Checking a proposed bound for an Ising model with transverse fields on some sites on a tree of five sites

Each site has a spin ½ with Pauli matrices X, Y, Z, and a string is a product of these. A bound on the lowest eigenvalue E₀ is claimed by adding the numbered lines. Is the proof sound, and is the claim true?
  (a) H = 2Z₁Z₂ + 2Z₂Z₃ + Z₂Z₄ + 4Z₄Z₅ − 4X₂ − X₅
    (1) −4X₂ + 2Z₁Z₂ ≥ −2√5, as these anticommute
    (2) 2Z₂Z₃ ≥ −2
    (3) Z₂Z₄ ≥ −1
    (4) −X₅ + 4Z₄Z₅ ≥ −√17, as these anticommute
    Claim: E₀ ≥ −3 − 2√5 − √17
  (b) H = 2Z₁Z₂ + 2Z₂Z₃ + 2Z₂Z₄ + 2Z₄Z₅ − 2X₁ − 3X₂ − 3X₅
    (1) −2X₁ + 2Z₁Z₂ ≥ −2√2, as these anticommute
    (2) −3X₂ + 2Z₂Z₃ + 2Z₂Z₄ ≥ −√17, as these anticommute
    (3) −3X₅ + 2Z₄Z₅ ≥ −√13, as these anticommute
    Claim: E₀ ≥ −2√2 − √13 − √17
  (c) H = −Z₁Z₂ − Z₂Z₃ − Z₂Z₄ − Z₄Z₅ − X₂ − 3X₄
    (1) −X₂ − Z₁Z₂ ≥ −√2, as these anticommute
    (2) −Z₂Z₃ ≥ −1
    (3) −3X₄ − Z₂Z₄ − Z₄Z₅ ≥ −√11, as these anticommute
    Claim: E₀ ≥ −1 − √2 − √11
  (d) H = −Z₁Z₂ − Z₂Z₃ − Z₂Z₄ − Z₄Z₅ − X₂ − X₄
    (1) −X₂ − Z₁Z₂ − Z₂Z₃ ≥ −√3, as these anticommute
    (2) −X₄ − Z₂Z₄ ≥ −√2, as these anticommute
    (3) −Z₄Z₅ ≥ −1
    Claim: E₀ ≥ −1 − √2 − √3

Proved bounds are rounded outwards (lower ones down, upper ones up). Percentages come from the rounded numbers as printed.

(a) Line by line:
(1) (−4X₂ + 2Z₁Z₂)² = 20, so the minimum is −2√5.
(2) (2Z₂Z₃)² = 4, so the minimum is −2.
(3) (Z₂Z₄)² = 1, so the minimum is −1.
(4) (−X₅ + 4Z₄Z₅)² = 17, so the minimum is −√17.
The left sides add up to H. So the proof is sound, and E₀ ≥ −3 − 2√5 − √17 ≥ −11.5953.

For an upper bound, take these blocks side by side (unnormalized, with Z = 1 on ↑):
  |↑↑↑⟩ + 3|↑↓↑⟩ on sites 1, 2 and 3, with ⟨X₂⟩ = 3/5, ⟨Z₂⟩ = ⟨Z₁Z₂⟩ = ⟨Z₂Z₃⟩ = −4/5
  |↑↑⟩ + 7|↑↓⟩ on sites 4 and 5, with ⟨Z₄⟩ = 1, ⟨X₅⟩ = 7/25, ⟨Z₄Z₅⟩ = −24/25
A term's mean is the product of its parts' means in the blocks. This gives ⟨H⟩ = 2·(−4/5) + 2·(−4/5) − 4/5 + 4·(−24/25) − 4·(3/5) − 7/25 = −10.52.

Hence −11.5953 ≤ E₀ ≤ −10.52, a gap of 10% of the trial energy's depth below the spectrum's mean (at 0). Numerically (uncertified) E₀ ≈ −10.5262, so the lower bound has over 99% of the slack.

(b) Line by line:
(1) (−2X₁ + 2Z₁Z₂)² = 8, so the minimum is −2√2.
(2) Z₂Z₃ and Z₂Z₄ commute, and leave the cross term 2(2Z₂Z₃)(2Z₂Z₄) = 8Z₃Z₄. The square is 17 + 8Z₃Z₄, so the minimum is −5, not −√17.
(3) (−3X₅ + 2Z₄Z₅)² = 13, so the minimum is −√13.
The left sides add up to H. With line (2) corrected, the argument proves only E₀ ≥ −2√2 − 5 − √13 = −5 − 2√2 − √13 ≥ −11.4340, against the claimed −2√2 − √13 − √17 ≈ −10.5571.

For an upper bound, take these blocks side by side:
  2|↑↑↓⟩ + |↑↓↓⟩ + 4|↓↑↓⟩ + |↓↓↓⟩ on sites 1, 2 and 3, with ⟨X₁⟩ = ⟨Z₂⟩ = 9/11, ⟨X₂⟩ = 6/11, ⟨Z₁Z₂⟩ = −6/11, ⟨Z₂Z₃⟩ = −9/11
  2|↓↑⟩ + |↓↓⟩ on sites 4 and 5, with ⟨Z₄⟩ = −1, ⟨X₅⟩ = 4/5, ⟨Z₄Z₅⟩ = −3/5
This gives ⟨H⟩ = 2·(−6/11) + 2·(−9/11) + 2·(9/11)·(−1) + 2·(−3/5) − 2·(9/11) − 3·(6/11) − 3·(4/5) = −618/55 ≤ −11.2363. That is below the claimed bound, so the claim is false.

Hence −11.4340 ≤ E₀ ≤ −11.2363, a gap of 1.8% of the trial energy's depth below the spectrum's mean (at 0). Numerically E₀ ≈ −11.2614, so the lower bound has 87% of the slack.

(c) Line by line:
(1) (−X₂ − Z₁Z₂)² = 2, so the minimum is −√2.
(2) (−Z₂Z₃)² = 1, so the minimum is −1.
(3) Z₂Z₄ and Z₄Z₅ commute, and leave the cross term 2(−Z₂Z₄)(−Z₄Z₅) = 2Z₂Z₅. The square is 11 + 2Z₂Z₅, so the minimum is −√13, not −√11.
The left sides add up to H. With line (3) corrected, the argument proves only E₀ ≥ −√2 − 1 − √13 = −1 − √2 − √13 ≥ −6.0198, against the claimed −1 − √2 − √11 ≈ −5.7308.

For an upper bound, take these blocks side by side:
  |↓↑↓⟩ + 5|↓↓↓⟩ on sites 1, 2 and 3, with ⟨X₂⟩ = 5/13, ⟨Z₂⟩ = −12/13, ⟨Z₁Z₂⟩ = ⟨Z₂Z₃⟩ = 12/13
  |↑↓⟩ + 2|↓↓⟩ on sites 4 and 5, with ⟨X₄⟩ = 4/5, ⟨Z₄⟩ = −3/5, ⟨Z₄Z₅⟩ = 3/5
This gives ⟨H⟩ = −12/13 − 12/13 − (−12/13)·(−3/5) − 3/5 − 5/13 − 3·(4/5) = −376/65 ≤ −5.7846. That is below the claimed bound, so the claim is false.

Hence −6.0198 ≤ E₀ ≤ −5.7846, a gap of 4.1% of the trial energy's depth below the spectrum's mean (at 0). Numerically E₀ ≈ −5.8041, so the lower bound has 92% of the slack.

(d) Line by line:
(1) Z₁Z₂ and Z₂Z₃ commute, and leave the cross term 2(−Z₁Z₂)(−Z₂Z₃) = 2Z₁Z₃. The square is 3 + 2Z₁Z₃, so the minimum is −√5, not −√3.
(2) (−X₄ − Z₂Z₄)² = 2, so the minimum is −√2.
(3) (−Z₄Z₅)² = 1, so the minimum is −1.
The left sides add up to H. With line (1) corrected, the argument proves only E₀ ≥ −√5 − √2 − 1 = −1 − √2 − √5 ≥ −4.6503, against the claimed −1 − √2 − √3 ≈ −4.1463.

For an upper bound, take these blocks side by side:
  |↓↑↓⟩ + 6|↓↓↓⟩ on sites 1, 2 and 3, with ⟨X₂⟩ = 12/37, ⟨Z₂⟩ = −35/37, ⟨Z₁Z₂⟩ = ⟨Z₂Z₃⟩ = 35/37
  |↑↓⟩ + 4|↓↓⟩ on sites 4 and 5, with ⟨X₄⟩ = 8/17, ⟨Z₄⟩ = −15/17, ⟨Z₄Z₅⟩ = 15/17
This gives ⟨H⟩ = −35/37 − 35/37 − (−35/37)·(−15/17) − 15/17 − 12/37 − 8/17 = −2770/629 ≤ −4.4038. That is below the claimed bound, so the claim is false.

Hence −4.6503 ≤ E₀ ≤ −4.4038, a gap of 5.6% of the trial energy's depth below the spectrum's mean (at 0). Numerically E₀ ≈ −4.4073, so the lower bound has 99% of the slack.